Free energy of the spin-½ Heisenberg ferromagnet on the medial trellis lattice with two types of bond at T = 5

The infinite medial trellis lattice has sites A to E in each cell (x,y). With a bare letter meaning cell 0, the bonds of type 1 are the translates of A–B, A–B(1,0), B–C, B–C(−1,0), D–E and D–E(−1,0); those of type 2 are the translates of A–D(1,−1), A–E(0,−1), C–D and C–E. Each site has Pauli matrices σ = (X, Y, Z), and H is the sum of −σᵢ·σⱼ over bonds of type 1 and −(1/4) σᵢ·σⱼ over bonds of type 2. Bound f = −T ln tr e^(−H/T) per site.

Bounds are rounded outwards (lower ones down, upper ones up). Gaps and their scale Δ come from the printed numbers, and Δ is rounded up.

Cover the lattice with copies of a tile of N sites. The product of their Gibbs states gives Nf ≤ −T ln tr e^(−H_tile/T) + ⟨cut bonds⟩ (Gibbs–Bogoliubov). For a lower bound, put bonds related by H's symmetries in one class, and divide each coupling in the tile by the share of its class that the tiles keep. H is then the mean of that tiling's symmetric images, and as f is concave in H, Nf is at least the scaled tile's free energy.

The tile 1 = A, 2 = B, 3 = C, 4 = D, 5 = E has these levels.
total spin 1/2: the characteristic polynomial has the factor 2E³ − E² − 20E − 16, and the levels are −2.323, −0.920, 3, 3.743, 7
total spin 3/2: the characteristic polynomial has the factor 4E³ + 4E² − 31E − 26, and the levels are −2.900, −0.823, 1, 2.723
total spin 5/2: −7/2
With them unrounded, the trace is 6e^(7/10) + 4e^(0.58) + 2e^(0.46) + 2e^(0.18) + 4e^(0.16) + … ≈ 37.661, and the cut bonds average zero, so f ≤ −3.6286. Scaling 1–2, 2–3, 3–4, 3–5, 4–5 by 2 makes the trace 6e^(7/5) + 4e^(1.16) + 2e^(0.93) + 2e^(0.37) + 4e^(0.33) + … ≈ 55.802, so f ≥ −4.0219.

These are the bounds from the tiles found to keep the most squared coupling, with times that leave out that search.
N | bonds kept | f ≥ | f ≤ | time
5 | 5 of 10 | −4.0219 | −3.6286 | 0.01 s
10 | 13 of 20 | −3.8830 | −3.7040 | 0.1 s

Now order the sites by y, then x, then letter. Give each a shield, a few earlier sites, and let h be its bonds to earlier sites. By strong subadditivity, f is at least the mean over sites of ⟨h⟩ − T[S(site and shield) − S(shield)]. Each term alone is at least −T ln λmax(R), where R is e^(−h/T) traced over the site.
A has the earlier neighbours D(1,−1), E(0,−1), and R has eigenvalues 2.000, 2.019 (×3). Its shield then grows by A(−1,0), C(−1,0), D(2,−1), E(1,−1).
B has the earlier neighbours A, C(−1,0), A(−1,0), and R has eigenvalues 2.107 (×4), 2.554 (×4). Its shield then grows by E(−1,0), D(2,−1), E(1,−1).
C has the earlier neighbour B, and R = 2.107. Its shield then grows by A, E(−1,0), D(2,−1), E(1,−1), D(3,−1).
D has the earlier neighbours C, E(−1,0), and R has eigenvalues 2.058, 2.133 (×3). Its shield then grows by D(−1,0), E(−2,0), A, D(−2,0).
E has the earlier neighbours D, C, and R has eigenvalues 2.058, 2.133 (×3). Its shield then grows by A, E(−1,0), D(2,−1), E(1,−1).
So −ln(2.019 × 2.554 × 2.107 × 2.133 × 2.133) gives f ≥ −3.91. The Markov entropy decomposition instead minimizes that mean over density matrices that agree wherever their images under H's symmetries overlap, with shields grown to k sites. Its gap to the best tiling's f ≤ −3.7040 is given relative to Δ = 0.326, the most that the best lower bound lets f lie below −T ln 2.
k | unknown averages | f ≥ | gap/Δ | time
1 | 11 | −3.8747 | 52% | 0.2 s
2 | 11 | −3.8376 | 41% | 0.2 s
3 | 31 | −3.8200 | 36% | 0.4 s
4 | 116 | −3.7918 | 27% | 0.5 s
5 | 454 | −3.7910 | 27% | 2 s
6 | 1621 | −3.7909 | 27% | 19 s

These are some uncertified averages in the density matrices that attain those bounds.
average | k = 1 | k = 2 | k = 6
⟨XX⟩ on A, B | 0.212 | 0.189 | 0.158
⟨XX⟩ on D, E | 0.162 | 0.162 | 0.155
⟨XX⟩ on A, D(1,−1) | 0.066 | 0.066 | 0.054
⟨ZZ⟩ on A, C(−1,0) | 0.333 | 0.268 | 0.034
⟨ZZ⟩ on A, A(−1,0) | 0.333 | 0.268 | 0.034
⟨ZZ⟩ on C(−1,0), A(−1,0) | 0.333 | 0.090 | 0.061
⟨ZZ⟩ on C, E(−1,0) | 0.196 | 0.196 | 0.012

With translations as the only lattice symmetry, k = 4 gives −3.7946. For comparison, the high-temperature series −T ln 2 − (15/8)T⁻¹ + (91/80)T⁻² + (497/256)T⁻³ is no bound. It is set beside the bounds on f here.
T | k = 4 ≥ | tiles ≤ | series
20 | −13.954 | −13.930 | −13.954
10 | −7.108 | −7.060 | −7.106
5 | −3.792 | −3.704 | −3.780
5/2 | −2.292 | −2.134 | −2.177
5/4 | −1.707 | −1.454 | −0.644